Blume–Emery–Griffiths model on the lattice of corner-sharing octahedra, with J₁, J₂, K₁, h and D

The infinite lattice of corner-sharing octahedra consists of the integer points (x, y, z) with exactly one odd coordinate, with metric R² = x² + y² + z². Each site has a spin S = 0 or ±1, and H = Σ J SᵢSⱼ + Σ K Sᵢ²Sⱼ² + Σ D Sᵢ² − Σ h Sᵢ, counting each pair once, with couplings labelled by symmetry class.

class | R² | example | pairs per site
1 | 2 | (1,0,0) to (0,1,0) | 4
2 | 4 | (0,1,0) to (2,1,0), ends share 2 class-1 neighbours | 2

Bound the ground-state energy per site, E₀, for (J₁, J₂, K₁, h, D) = (8, 3, 9, 136, −2), (3, 2, 2, 13, 8), (4, 1, 4, 35, 2) and (10, 1, 1, 44, 13).

With spatial averages M = ⟨S⟩, Q = ⟨S²⟩, C = ⟨SᵢSⱼ⟩ and X = ⟨Sᵢ²Sⱼ²⟩, the energy per site is E = 4J₁C₁ + 2J₂C₂ + 4K₁X₁ − hM + DQ. An inequality that holds in every state of a small cluster can be averaged over all the cluster's symmetry images. That makes it a linear constraint on these moments in any configuration, periodic or not. Below, a, b, c, … are the values on a cluster's sites, in order, and brackets give the classes of their pairs. Each step adds a constraint that the last optimum violates, and minimizes E again. The steps were picked from a wider search, with the final certificate known.

For (8, 3, 9, 136, −2), E = −136M − 2Q + 32C₁ + 6C₂ + 36X₁. Term by term, E ≥ −176 at the moments (M, Q, C₁, C₂, X₁) = (1, 1, −1, −1, 0).
On the pair a (1,0,0), b (0,1,0) [in class 1], the integer N = a+b has ⟨N⟩ = 2M and ⟨N²⟩ = 2Q + 2C₁, so (N−1)(N−2) ≥ 0 gives L₁ = 1 − 3M + Q + C₁ ≥ 0. It was −2 at the last optimum; now linear programming gives E ≥ −112 at (1, 1, 1, −1, 0).
On (0,1,0), (2,1,0) [in class 2], (a+b−1)(a+b−2) ≥ 0 gives L₂ = 1 − 3M + Q + C₂ ≥ 0. It was −2; now E ≥ −100 at (1, 1, 1, 1, 0).
On the sites of L₁, −a² − b² + a²b² ≥ −1 in all 3² states, so L₃ = 1 − 2Q + X₁ ≥ 0. It was −1; now E ≥ −229/3 at (5/6, 1/2, 1, 1, 0).
On (1,0,0), (a)(a−1) ≥ 0 gives L₄ = −M + Q ≥ 0. It was −1/3; now E ≥ −69 at (1/2, 1/2, 0, 0, 0).
On the equilateral triangle a (1,0,0), b (0,1,0), c (0,0,1) [all pairs in class 1], (a+b+c−1)(a+b+c−2) ≥ 0 gives L₅ = 2 − 9M + 3Q + 6C₁ ≥ 0. It was −1; now E ≥ −202/3 at (2/3, 2/3, 1/3, 1/3, 1/3).
On the square a (1,0,0), b (0,1,0), c (2,1,0), d (1,2,0) [ab, ac, bd, cd in class 1; ad, bc in 2], N = a+b+c+d has ⟨N⟩ = 4M and ⟨N²⟩ = 4Q + 8C₁ + 4C₂, so (N−2)(N−3) ≥ 0 gives L₆ = 3 − 10M + 2Q + 4C₁ + 2C₂ ≥ 0. It was −1/3; now E ≥ −133/2 at (3/4, 3/4, 1/2, 1/2, 1/2).
The certificate is E + 133/2 = 22L₁ + L₂ + 36L₃ + 42L₄ + (5/2)L₆, in which no term is negative. From above, a search of periodic cells suggests S = 0 at (2,1,0), (2,3,0), (0,0,1), (1,2,2), (3,2,2), (0,0,3); otherwise S = +1, with periods (4,0,0), (0,4,0), (0,0,4) (24-site cell). Per cell SᵢSⱼ sums to 48 over 96 and 24 over 48 pairs, which matches the optimum, so E₀ = −133/2.
Relative to the ordering energy (a uniformly random configuration’s energy minus this one’s), 44/3 + 133/2 = 487/6, the gap went 135%, 56%, 41%, 12%, 3.1%, 1.0%, 0, and dropping one constraint reopens it to 6.8% (L₁), 0.62% (L₂), 41% (L₃), 12% (L₄) or 1.0% (L₆). For general couplings the multipliers are h − 4J₁ − 4J₂ − 8K₁ − D on L₁, (h − 8J₁ − 8K₁ − D)/2 on L₂, 4K₁ on L₃, 4J₁ + 2J₂ + 16K₁ − h + 2D on L₄ and (8J₁ + 4J₂ + 8K₁ − h + D)/4 on L₆. Varying D alone, the proof holds for −12 ≤ D ≤ 0. Below −12 the structure is beaten by S = +1 everywhere, with moments (1, 1, 1, 1, 1). Above 0 it is beaten by S = 0 where 2x + z ≡ 0 mod 4; otherwise S = +1 (6-site cell), with moments (2/3, 2/3, 1/3, 1/2, 1/3).

For (3, 2, 2, 13, 8), E = −13M + 8Q + 12C₁ + 4C₂ + 8X₁. With L₁ to L₆, E ≥ −92/9 at (−4/9, 0, −1, −1, 0).
On the sites of L₁, (a+b)(a+b−1) ≥ 0 gives L₇ = −M + Q + C₁ ≥ 0. It was −5/9; now E ≥ −6 at (0, 1/2, −1/2, −1, 0).
On the sites of L₂, (a+b)(a+b−1) ≥ 0 gives L₈ = −M + Q + C₂ ≥ 0. It was −1/2; now E ≥ −11/2 at (−1/2, 1/2, −1, −1, 0).
On the sites of L₁, ab + a²b² ≥ 0 in all 3² states, so L₉ = C₁ + X₁ ≥ 0. It was −1; now E ≥ −5/3 at (1/3, 1/3, 0, 0, 0).
On the sites of L₆, N = a+b+c+d has ⟨N⟩ = 4M and ⟨N²⟩ = 4Q + 8C₁ + 4C₂, so (N−1)(N−2) ≥ 0 gives L₁₀ = 1 − 6M + 2Q + 4C₁ + 2C₂ ≥ 0. It was −1/3; now E ≥ −5/4 at (1/4, 1/4, 0, 0, 0).
The certificate is E + 5/4 = 4L₄ + (3/2)L₈ + 7L₉ + (5/4)L₁₀ + X₁. Take S = +1 at (2,1,0), (2,3,0), (0,0,1), (1,2,2), (3,2,2), (0,0,3); otherwise S = 0, with periods (4,0,0), (0,4,0), (0,0,4) (24-site cell). Per cell SᵢSⱼ sums to 0 over 96 and 0 over 48 pairs, which matches the optimum, so E₀ = −5/4.
Relative to the ordering energy, 80/9 + 5/4 = 365/36, the gap went 88%, 47%, 42%, 4.1%, 0, and dropping one constraint reopens it to 7.4% (L₈), 30% (L₉) or 4.1% (L₁₀). Dropping just L₄ costs nothing. As M = 1/4 + (1/2)L₈ + L₉ − (1/4)L₁₀ − X₁, any configuration within ε of E₀ has 1/4 − ε ≤ M ≤ 1/4 + (1/3)ε.

For (4, 1, 4, 35, 2), E = −35M + 2Q + 16C₁ + 2C₂ + 16X₁. With L₁ to L₁₀, E ≥ −27/2 at (1/2, 1/2, 1/6, 1/6, 0).
On the sites of L₅, −a² − b² − c² + a²b² + a²c² + b²c² ≥ −1 in all 3³ states, so L₁₁ = 1 − 3Q + 3X₁ ≥ 0. It was −1/2; now E ≥ −65/6 at (1/2, 1/2, 1/6, 1/6, 1/6).
The certificate is E + 65/6 = 10L₄ + 2L₅ + (1/4)L₆ + (3/4)L₁₀ + (16/3)L₁₁. Take S = +1 at (0,1,0), (0,3,0), (0,0,1), (1,0,2), (1,2,2), (0,0,3); otherwise S = 0, with periods (2,2,0), (2,−2,0), (2,0,4) (12-site cell). Per cell SᵢSⱼ sums to 8 over 48 and 4 over 24 pairs, which matches the optimum, so E₀ = −65/6.
Relative to the ordering energy, 76/9 + 65/6 = 347/18, the gap went 14%, 0, and dropping one constraint reopens it to 10% (L₄), 10% (L₅), 0.43% (L₆), 1.3% (L₁₀) or 14% (L₁₁). The simpler choice of S = +1 where 2x + z ≡ 0 mod 4; otherwise S = 0 (6-site cell) has moments (1/3, 1/3, 0, 1/6, 0), so the certificate's nonzero term is L₆ = 2/3, and it lies (1/4)·(2/3) = 1/6 above the lower bound.

For (10, 1, 1, 44, 13), E = −44M + 13Q + 40C₁ + 2C₂ + 4X₁. With L₁ to L₁₁, E ≥ −160/9 at (−1/9, 1, −1, 1/6, 1).
On the sites of L₅, (a+b+c)(a+b+c−1) ≥ 0 gives L₁₂ = −M + Q + 2C₁ ≥ 0. It was −8/9; now E ≥ −11 at (1/3, 2/3, −1/6, 1/6, 1/3).
On (1,0,0), (0,1,0), (0,0,1), add these lines, whose means follow the arrows:
  −(a + b + c) → −3M
  −(a² + b² + c²) → −3Q
  ab + ac + bc → 3C₁
  a²b² + a²c² + b²c² → 3X₁
Over 3³ states the least sum is −2, so L₁₃ = 2 − 3M − 3Q + 3C₁ + 3X₁ ≥ 0. It was −1/2; now E ≥ −32/3 at (1/3, 1, −1/3, 1/6, 1).
On the square a (1,0,0), b (0,1,0), c (2,1,0), d (1,2,0), add:
  −2(a + b + c + d) → −8M
  2(a² + b² + c² + d²) → 8Q
  2(ab + ac + bd + cd) → 8C₁
  2(ad + bc) → 4C₂
  −(a²b² + a²c² + b²d² + c²d²) → −4X₁
Over 3⁴ states the least sum is 0, so L₁₄ = −2M + 2Q + 2C₁ + C₂ − X₁ ≥ 0. It was −1/6; now E ≥ −31/3 at (1/3, 2/3, −1/6, 1/6, 1/2).
The certificate is E + 31/3 = (19/6)L₅ + (11/2)L₁₂ + 2L₁₃ + 2L₁₄. Take S = −1 where 2x + z ≡ 0 mod 4; otherwise S = +1 (6-site cell). Per cell SᵢSⱼ sums to −8 over 24 and 4 over 12 pairs, and the moments are (1/3, 1, −1/3, 1/3, 1), so E₀ = −31/3.
Relative to the ordering energy, 94/9 + 31/3 = 187/9, the gap went 36%, 3.2%, 1.6%, 0, and dropping one constraint reopens it to 21% (L₅), 26% (L₁₂), 3.2% (L₁₃) or 1.6% (L₁₄). The simpler choice of S = +1 where z ≡ 1 mod 2; otherwise S = 0 (3-site cell) has moments (1/3, 1/3, 0, 1/3, 0), so the certificate's nonzero term is L₁₄ = 1/3, and it lies 2·(1/3) = 2/3 above the lower bound.

The searches whose results were kept took 0.6 s.